A ferromagnet with one antiferromagnetic bond on a graph of eight sites and ten bonds

For spins ½, Dᵢⱼ = 1/4 − Sᵢ·Sⱼ projects a pair on its singlet. Up to which K is the polarized state, of energy 0, a ground state?
  (a) H = 4D₁₂ + 4D₂₄ + D₃₄ + D₃₅ + 4D₄₆ + D₄₇ + D₅₇ + 4D₆₈ + 4D₇₈ − K·D₁₃
  (b) H = 4D₁₂ + 2D₁₃ + 4D₂₄ + D₃₅ + 2D₄₆ + D₄₇ + 2D₅₇ + 4D₆₈ + 2D₇₈ − K·D₃₄
  (c) H = 2D₁₂ + 3D₁₃ + 3D₂₄ + 3D₃₄ + 3D₃₅ + 3D₄₆ + 4D₄₇ + 3D₆₈ + 3D₇₈ − K·D₅₇
  (d) H = D₁₂ + 4D₁₃ + 4D₂₄ + D₃₄ + D₃₅ + 4D₄₆ + D₅₇ + D₆₈ + 4D₇₈ − K·D₄₇

Bounds are rounded outwards (lower ones down, upper ones up).

(a) By the octopus inequality of Caputo, Liggett and Richthammer, a star of positive couplings obeys Σᵢ JᵢDₖᵢ ≥ Σ JᵢJⱼDᵢⱼ/ΣJ, summed over the pairs of its ends, just as a star of conductances equals a mesh. Remove sites 2, 5, 6, 8, 7 and 4 in turn:
  4D₁₂ + 4D₂₄ ≥ 2D₁₄
  D₃₅ + D₅₇ ≥ (1/2)D₃₇
  4D₄₆ + 4D₆₈ ≥ 2D₄₈
  2D₄₈ + 4D₇₈ ≥ (4/3)D₄₇, making (7/3)D₄₇
  (1/2)D₃₇ + (7/3)D₄₇ ≥ (7/17)D₃₄, making (24/17)D₃₄
  2D₁₄ + (24/17)D₃₄ ≥ (24/29)D₁₃
So H ≥ (24/29 − K)D₁₃, whatever the number of flipped spins.

One flipped spin with amplitudes cᵢ has 2⟨ψ|Dᵢⱼ|ψ⟩ = (cᵢ − cⱼ)². Take the network's voltages, in reverse order: c₁ = 29, c₃ = 0,
  c₄ = (12c₃ + 17c₁)/29 = 17
  c₇ = (14c₄ + 3c₃)/17 = 14
  c₈ = (2c₇ + c₄)/3 = 15
  c₆ = (c₄ + c₈)/2 = 16
  c₅ = (c₃ + c₇)/2 = 7
  c₂ = (c₁ + c₄)/2 = 23
Then 2⟨ψ|H|ψ⟩ = 4·6² + 4·6² + 17² + 7² + 4·1² + 3² + 7² + 4·1² + 4·1² − 29²K = 696 − 841K. The threshold is exactly K = 24/29 ≈ 0.8276.

Subtracting the mean of c leaves this unchanged, and makes the squared norm 2385 − 121²/8 = 4439/8. At K = 1, then, the ground-state energy is at least 24/29 − 1 = −5/29 ≥ −0.1725 and at most (696 − 841)/(2·(4439/8)) = −580/4439 ≤ −0.1306. Numerically (uncertified) it is −0.134.

(b) Remove sites 1, 2, 5, 6, 8 and 7 in turn:
  4D₁₂ + 2D₁₃ ≥ (4/3)D₂₃
  (4/3)D₂₃ + 4D₂₄ ≥ D₃₄
  D₃₅ + 2D₅₇ ≥ (2/3)D₃₇
  2D₄₆ + 4D₆₈ ≥ (4/3)D₄₈
  (4/3)D₄₈ + 2D₇₈ ≥ (4/5)D₄₇, making (9/5)D₄₇
  (2/3)D₃₇ + (9/5)D₄₇ ≥ (18/37)D₃₄, making (55/37)D₃₄
So H ≥ (55/37 − K)D₃₄.

The voltages are c₃ = 148, c₄ = 0,
  c₇ = (27c₄ + 10c₃)/37 = 40
  c₈ = (3c₇ + 2c₄)/5 = 24
  c₆ = (c₄ + 2c₈)/3 = 16
  c₅ = (c₃ + 2c₇)/3 = 76
  c₂ = (3c₄ + c₃)/4 = 37
  c₁ = (2c₂ + c₃)/3 = 74
Then 2⟨ψ|H|ψ⟩ = 4·37² + 2·74² + 4·37² + 72² + 2·16² + 40² + 2·36² + 4·8² + 2·16² − 148²K = 32560 − 21904K. The threshold is exactly K = 55/37 ≈ 1.4865.

The squared norm becomes 36957 − 415²/8 = 123431/8. At K = 2, then, the ground-state energy is at least 55/37 − 2 = −19/37 ≥ −0.5136 and at most (32560 − 43808)/(2·(123431/8)) ≤ −0.3645. Numerically it is −0.387.

(c) Remove sites 1, 2, 3, 6, 8 and 4 in turn:
  2D₁₂ + 3D₁₃ ≥ (6/5)D₂₃
  (6/5)D₂₃ + 3D₂₄ ≥ (6/7)D₃₄, making (27/7)D₃₄
  (27/7)D₃₄ + 3D₃₅ ≥ (27/16)D₄₅
  3D₄₆ + 3D₆₈ ≥ (3/2)D₄₈
  (3/2)D₄₈ + 3D₇₈ ≥ D₄₇, making 5D₄₇
  (27/16)D₄₅ + 5D₄₇ ≥ (135/107)D₅₇
So H ≥ (135/107 − K)D₅₇.

The voltages are c₅ = 107, c₇ = 0,
  c₄ = (80c₇ + 27c₅)/107 = 27
  c₈ = (2c₇ + c₄)/3 = 9
  c₆ = (c₄ + c₈)/2 = 18
  c₃ = (9c₄ + 7c₅)/16 = 62
  c₂ = (5c₄ + 2c₃)/7 = 37
  c₁ = (2c₂ + 3c₃)/5 = 52
Then 2⟨ψ|H|ψ⟩ = 2·15² + 3·10² + 3·10² + 3·35² + 3·45² + 3·9² + 4·27² + 3·9² + 3·9² − 107²K = 14445 − 11449K. The threshold is exactly K = 135/107 ≈ 1.2617.

The squared norm becomes 20500 − 312²/8 = 8332. At K = 2, then, the ground-state energy is at least 135/107 − 2 = −79/107 ≥ −0.7384 and at most (14445 − 22898)/(2·8332) ≤ −0.5072. Numerically it is −0.542.

(d) Remove sites 1, 2, 3, 5, 6 and 8 in turn:
  D₁₂ + 4D₁₃ ≥ (4/5)D₂₃
  (4/5)D₂₃ + 4D₂₄ ≥ (2/3)D₃₄, making (5/3)D₃₄
  (5/3)D₃₄ + D₃₅ ≥ (5/8)D₄₅
  (5/8)D₄₅ + D₅₇ ≥ (5/13)D₄₇
  4D₄₆ + D₆₈ ≥ (4/5)D₄₈
  (4/5)D₄₈ + 4D₇₈ ≥ (2/3)D₄₇, making (41/39)D₄₇
So H ≥ (41/39 − K)D₄₇.

The voltages are c₄ = 78, c₇ = 0,
  c₈ = (5c₇ + c₄)/6 = 13
  c₆ = (4c₄ + c₈)/5 = 65
  c₅ = (8c₇ + 5c₄)/13 = 30
  c₃ = (5c₄ + 3c₅)/8 = 60
  c₂ = (5c₄ + c₃)/6 = 75
  c₁ = (c₂ + 4c₃)/5 = 63
Then 2⟨ψ|H|ψ⟩ = 12² + 4·3² + 4·3² + 18² + 30² + 4·13² + 30² + 52² + 4·13² − 78²K = 6396 − 6084K. The threshold is exactly K = 41/39 ≈ 1.0513.

The squared norm becomes 24572 − 384²/8 = 6140. At K = 2, then, the ground-state energy is at least 41/39 − 2 = −37/39 ≥ −0.9488 and at most (6396 − 12168)/(2·6140) = −1443/3070 ≤ −0.4700. Numerically it is −0.526.